A massless particle in a harmonic trap with a soft Coulomb centre in two dimensions: local-energy bounds for a nonlocal operator

In the continuum in two dimensions (ħ = c = 1), H = |p| + V(r), where |p| = √(−∇²) and V = r²/2 + 2/√(1 + r²). Bound the lowest level E for m = 0, |m| = 1 and |m| = 3. Gaps are relative to the kinetic energy.

Bounds are rounded outwards (lower ones down, upper ones up). Gaps come from the printed numbers.

Dividing out r^|m| turns each sector into the radial problem in D = 2 + 2|m| dimensions. The kernel of |p| is negative off the diagonal, so Barta's inequality survives: E ≥ inf L, with L = V + (|p|ψ)/ψ, for any positive ψ. Take ψ = z^h Q(z), with z = a²/(a² + r²), h = (D + 1)/2 and a polynomial Q. Since z^h is the Poisson kernel, |p| acts on it by a derivative in a, and further derivatives give |p|z^(h+j) = z^h Tⱼ(z)/a, with T₀ = 2hz − 1 and Tⱼ₊₁ = Tⱼ + [Tⱼ/2 − (1 − z)(hTⱼ + zTⱼ′)]/(h + j). For each number of terms, a is chosen anew and linear programs choose Q, which is rounded to integers, and interval arithmetic proves each infimum. The tables show L at a few radii, the Ritz upper bound from the same functions, and the gap between the two bounds.

For m = 0, D = 2, and the recursion starts with T₀ = −1 + 3z, T₁ = −1/3 − 2z + 5z², T₂ = −1/5 − 3z/5 − 3z² + 7z³ and T₃ = −1/7 − 12z/35 − 6z²/7 − 4z³ + 9z⁴.
- a = 2 and Q = 1 give L = V + (−1 + 3z)/2 ≥ 2.6, tightest at r ≈ 1.1. This ψ has ⟨|p|⟩ = 1/2 and ⟨V⟩ ≈ 3.22453.
- a = 1.5 and Q = 5 − 3z give L = V + (−8 + 42z − 30z²)/(3Q) ≥ 2.66, tightest at r ≈ 0 and 1.1.
- a = 4 and Q = 5 − 17z + 15z² give L = V + (−7 + 120z − 390z² + 315z³)/(12Q) ≥ 2.74, tightest at r ≈ 1.2.
- a = 2.5 and Q = 18 − 118z + 254z² − 135z³ give L = V + (−2138 + 38616z − 259620z² + 486780z³ − 255150z⁴)/(525Q) ≥ 2.848, tightest at r ≈ 1.3 and 3.0.
- a = 2.5 and Q = 1 + 4331z − 31549z² + 84878z³ − 77754z⁴ + 22689z⁵ give L ≥ 2.8605, tightest at r ≈ 0.59 and 1.5.
terms | L(0.2) | L(0.6) | L(1.2) | L(2.5) | L(6) | lower | upper | gap | lower bound's time
1 | 2.966 | 2.771 | 2.603 | 3.953 | 17.98 | 2.6 | 3.7246 | 147% | 10 ms
2 | 2.680 | 2.711 | 2.679 | 3.948 | 17.94 | 2.66 | 3.0026 | 45% | 0.2 s
3 | 3.028 | 2.875 | 2.743 | 3.046 | 18.48 | 2.74 | 2.9887 | 33% | 0.3 s
4 | 2.853 | 2.860 | 2.850 | 2.908 | 18.11 | 2.848 | 2.8718 | 3.1% | 0.3 s
6 | 2.8656 | 2.8606 | 2.8622 | 2.8753 | 16.55 | 2.8605 | 2.86422 | 0.49% | 0.5 s
With up to eight terms Ritz reaches 2.86405, which leaves a gap of 0.46% of the kinetic energy, itself about 0.764.

For |m| = 1, D = 4, and the recursion starts with T₀ = −1 + 5z, T₁ = −1/5 − 2z + 7z², T₂ = −3/35 − 3z/7 − 3z² + 9z³ and T₃ = −1/21 − 4z/21 − 2z²/3 − 4z³ + 11z⁴.
- a = 2 and Q = 1 give L = V + (−1 + 5z)/2 ≥ 3.31, tightest at r ≈ 1.4. This ψ has ⟨|p|⟩ = 1 and ⟨V⟩ ≈ 3.0839.
- a = 1.5 and Q = 3 − 2z give L = V + (−26 + 190z − 140z²)/(15Q) ≥ 3.36, tightest at r ≈ 1.5.
- a = 3 and Q = 3 − 16z + 23z² give L = V + (−62 + 1300z − 6335z² + 7245z³)/(105Q) ≥ 3.45, tightest at r ≈ 1.5.
- a = 2.5 and Q = 15 − 101z + 218z² − 117z³ give L = V + (−554 + 14410z − 89810z² + 170100z³ − 90090z⁴)/(175Q) ≥ 3.545, tightest at r ≈ 0 and 1.5.
- a = 2.5 and Q = 1 + 7133z − 52676z² + 138687z³ − 131600z⁴ + 41341z⁵ give L ≥ 3.565, tightest at r ≈ 0.82 and 1.7.
terms | L(0.25) | L(0.8) | L(1.5) | L(3) | L(8) | lower | upper | gap | lower bound's time
1 | 3.93 | 3.54 | 3.33 | 5.40 | 31.90 | 3.31 | 4.084 | 59% | 10 ms
2 | 3.64 | 3.59 | 3.37 | 5.30 | 31.80 | 3.36 | 3.725 | 28% | 0.2 s
3 | 3.99 | 3.67 | 3.46 | 3.99 | 32.36 | 3.45 | 3.586 | 10% | 0.3 s
4 | 3.555 | 3.579 | 3.545 | 3.643 | 32.35 | 3.545 | 3.5766 | 2.4% | 0.4 s
6 | 3.5944 | 3.5650 | 3.5656 | 3.5763 | 31.79 | 3.565 | 3.56930 | 0.33% | 0.5 s
With up to eight terms Ritz reaches 3.56907, which leaves a gap of 0.31% of the kinetic energy, itself about 1.32.

For |m| = 3, D = 8, and the recursion starts with T₀ = −1 + 9z, T₁ = −1/9 − 2z + 11z², T₂ = −1/33 − 3z/11 − 3z² + 13z³ and T₃ = −5/429 − 12z/143 − 6z²/13 − 4z³ + 15z⁴.
- a = 2 and Q = 1 give L = V + (−1 + 9z)/2 ≥ 4.57, tightest at r ≈ 1.7. This ψ has ⟨|p|⟩ = 2 and ⟨V⟩ ≈ 2.9957.
- a = 3 and Q = 7 − 33z + 41z² give L = V + (−151 + 3888z − 16038z² + 17589z³)/(99Q) ≥ 4.711, tightest at r ≈ 1.8.
- a = 3 and Q = 10 − 48z + 73z² − 31z³ give L = V + (−932 + 24123z − 104775z² + 153439z³ − 66495z⁴)/(429Q) ≥ 4.743, tightest at r ≈ 1.5.
- a = 2.5 and Q = 1 + 12290z − 97861z² + 273164z³ − 287636z⁴ + 103207z⁵ give L ≥ 4.7836, tightest at r ≈ 1.1 and 1.9.
- With two terms the search removed under 15% of the error, so no bound is listed.
terms | L(0.3) | L(1) | L(2) | L(4) | L(10) | lower | upper | gap | lower bound's time
1 | 5.86 | 5.01 | 4.64 | 8.89 | 49.87 | 4.57 | 4.996 | 19% | 10 ms
3 | 5.473 | 4.970 | 4.727 | 8.270 | 50.36 | 4.711 | 4.8056 | 4.2% | 0.3 s
4 | 5.070 | 4.812 | 4.779 | 9.169 | 50.35 | 4.743 | 4.7981 | 2.5% | 0.3 s
6 | 5.171 | 4.7883 | 4.7839 | 7.367 | 49.96 | 4.7836 | 4.78913 | 0.25% | 0.7 s
With up to eight terms Ritz reaches 4.78895, which leaves a gap of 0.24% of the kinetic energy, itself about 2.24.

The step from m = 0 to |m| = 1 is between 0.7009 and 0.7086.